Lehmann's and Ritz's bounds from two functions for a quartic potential on the line

A particle on the line has H = −d²/dx² + V with V = 2x⁴ (ħ²/2m = 1). E₀ < E₁ < … are its levels among even states. Enclose E₀ and E₁ with 2 × 2 matrices.

Bounds, including those on roots, are rounded outwards (lower ones down, upper ones up). Percentage gaps come from the rounded numbers as printed.

By symmetry all formulas are written for x > 0.

The harmonic potential V₀ = 25x²/4 has levels eₙ = (5/2)(4n + 1). Since
  V − V₀ + 5 = 2x⁴ − 25x²/4 + 5 = 2(x² − 25/16)² + 15/128 ≥ 0
min–max gives E₂ ≥ 45/2 − 5 = 35/2.

Put K = H − 35/2, and take χ₁ = φ = e^(−3x²/2) and χ₂ = x²φ. Then Kχ₁ = (2x⁴ − 9x² − 29/2)φ and Kχ₂ = (2x⁶ − 9x⁴ − 5x²/2 − 2)φ. Averaging over the normalized φ², ⟨xⁿ⁺²⟩/⟨xⁿ⟩ = (n + 1)/6, so ⟨x²⟩ = 1/6, ⟨x⁴⟩ = 1/12, ⟨x⁶⟩ = 5/72, ⟨x⁸⟩ = 35/432, ⟨x¹⁰⟩ = 35/288 and ⟨x¹²⟩ = 385/1728. Then
  A₁₁ = (χ₁, Kχ₁) = ⟨2x⁴ − 9x² − 29/2⟩ = 1/6 − 3/2 − 29/2 = −95/6
  A₁₂ = (χ₁, Kχ₂) = ⟨2x⁶ − 9x⁴ − 5x²/2 − 2⟩ = 5/36 − 3/4 − 5/12 − 2 = −109/36
  A₂₂ = (χ₂, Kχ₂) = ⟨2x⁸ − 9x⁶ − 5x⁴/2 − 2x²⟩ = 35/216 − 5/8 − 5/24 − 1/3 = −217/216
  B₁₁ = (Kχ₁, Kχ₁) = ⟨4x⁸ − 36x⁶ + 23x⁴ + 261x² + 841/4⟩ = 35/108 − 5/2 + 23/12 + 87/2 + 841/4 = 27377/108
  B₁₂ = (Kχ₁, Kχ₂) = ⟨4x¹⁰ − 36x⁸ + 47x⁶ + 149x⁴ + 217x²/4 + 29⟩ = 35/72 − 35/12 + 235/72 + 149/12 + 217/24 + 29 = 1231/24
  B₂₂ = (Kχ₂, Kχ₂) = ⟨4x¹² − 36x¹⁰ + 71x⁸ + 37x⁶ + 169x⁴/4 + 10x² + 4⟩ = 385/432 − 35/8 + 2485/432 + 185/72 + 169/48 + 5/3 + 4 = 6059/432
and the overlaps are S = [[1, 1/6], [1/6, 1/12]]. A is negative definite, with determinant 4367/648.

Write E = 35/2 − s. Ritz's det(A + sS) = 0 is 36s² − 852s + 4367 = 0, with roots of at least 16.1602 and 7.5064. Lehmann's det(B + sA) = 0 is 157212s² − 3875588s + 21566501 = 0, with roots of at most 16.1665 and 8.4856. The latter is Ritz's method for 1/K on the vectors Kχ, and gives lower bounds on E₀ and E₁, since K has no third negative level.

So 1.3335 ≤ E₀ ≤ 1.3398 and 9.0144 ≤ E₁ ≤ 9.9936, gaps of 0.078% and 12% of the numerical spacing. The uncertified numerical values are 1.33597 and 9.39359.